How low can the lattice energy of rigid-ion Sc₂MoO₆ be, over all crystal structures?

Ions are modelled as classical hard spheres with central point charges: Sc³⁺ of radius 0.75 Å, Mo⁶⁺ of radius 0.45 Å and O²⁻ of radius 1.4 Å. Two ions that don't overlap have the energy Z_i Z_j/r, with r in Å, so the unit is e²/(4πε₀ Å), about 14.4 eV. The radii only define a model, which needn't reproduce a real compound. Bound E₀, the infimum of the Ewald energy per formula unit over all periodic arrangements with the composition Sc₂MoO₆, at any density and with any cell.

Bounds are rounded outwards (lower ones down, upper ones up), and the separate crystals' energies up. Gaps come from the printed bounds, as does the final percentage saved, which is rounded up.

Onsager spreads each charge over its ion's surface. By Newton's theorem no pair energy changes, and the total with the self-energies Z²/(2R) is a nonnegative field energy. So E₀ ≥ −(18/0.75 + 36/0.45 + 24/1.4)/2 ≈ −(24 + 80 + 17.1429)/2 ≥ −60.6. Shells of like sign may overlap, since that only lowers their repulsion. So the cations' shells can grow by δ if the anions' shrink by δ. The best δ solves 18/(0.75 + δ)² + 36/(0.45 + δ)² = 24/(1.4 − δ)², and δ = 0.63 gives E₀ ≥ −(18/1.38 + 36/1.08 + 24/0.77)/2 ≈ −(13.0435 + 33.3333 + 31.1688)/2 ≥ −38.78.

The contact distances are Sc–Sc 1.5, Sc–Mo 1.2, Sc–O 2.15, Mo–Mo 0.9, Mo–O 1.85, O–O 2.8, and the radius ratios are 0.54 and 0.32. Each structure type (or its antitype) below has its free parameters tuned within a range and is shrunk until ions touch. Only the nearest shells are listed.
type | O around Sc | O around Mo | touching, to 0.5% | volume (Å³) | E, at most
K₂PtCl₆ | 12 at 2.88, 12 at 4.94 | 6 at 1.98, 24 at 4.58 | O–O | 135 | −26.49
The first is Fm-3m with a = 8.148, Sc at (1/4, 1/4, 1/4), Mo at (0, 0, 0), O at (0.243, 0, 0). Separate crystals, Sc₂O₃ (corundum type, −11.621) + MoO₃ (ReO₃ type, −18.089), give −29.71, which is lower.
The K₂PtCl₆ type lies 12.29 above the better smearing bound. No shells overlap in it, so all of that is field energy.

More generally, replace each pair energy by a smooth h_ij(r) that is no larger beyond contact. If the matrix of Fourier transforms ĥ_ij(k) is positive semidefinite, the sum of h over all pairs and self-pairs is a sum of squares over k, so E₀ ≥ −[2h_ScSc(0) + h_MoMo(0) + 6h_OO(0)]/2. A semidefinite program takes h_ij as a Gaussian-smoothed pair energy plus a polynomial in r² times a Gaussian, and interval arithmetic verifies it. Its dual is the relaxed optimum, a set of neighbour shells (uncertified, and counted only above 0.02 neighbours) that no crystal need have. Gaps are relative to the best lattice energy found.
method | O touching Sc | O touching Mo | h_ScSc(0), h_MoMo(0), h_OO(0) | lower bound | gap | seconds (per Gaussian width)
ionic radii | – | – | 12.000, 80.000, 2.857 | −60.6 | 104% | –
shifted radii | – | – | 6.522, 33.333, 5.195 | −38.78 | 31% | –
degree 3 | 5.09 | 9.28 | 5.079, 24.515, 5.152 | −32.80 | 10% | 0.6
degree 7 | 3.92 | 8.1 | 4.968, 23.814, 4.998 | −31.87 | 7.3% | 2.7
degree 15 | 3.88 | 8.02 | 4.962, 23.784, 4.985 | −31.81 | 7.1% | 4.9
degree 23 | 3.88 | 8.02 | 4.963, 23.788, 4.984 | −31.81 | 7.1% | 6.7
So −31.81 ≤ E₀ ≤ −29.71.

nearest shells | relaxed optimum | K₂PtCl₆ type
Sc around Sc | 5.44 at 4.01, 3.47 at 4.88 | 6 at 4.07, 12 at 5.76
Mo around Sc | 2.24 at 3.72, 1.15 at 6.57 | 4 at 3.53, 12 at 6.76
O around Sc | 3.88 at 2.15, 12.2 at 4.05 | 12 at 2.88, 12 at 4.94
Mo around Mo | 7.84 at 3.44, 4.64 at 4.21 | 12 at 5.76, 6 at 8.15
O around Mo | 8.02 at 1.85, 30.2 at 3.75 | 6 at 1.98, 24 at 4.58
O around O | 12.3 at 2.80, 12.4 at 4.24 | 4 at 2.80, 4 at 2.96
Without the hard cores between like charges, the bound falls to −34.76, and the optimum has O–O pairs at 2.05.

So forming Sc₂MoO₆ from the separate crystals above can save at most 7.1% of their lattice energy.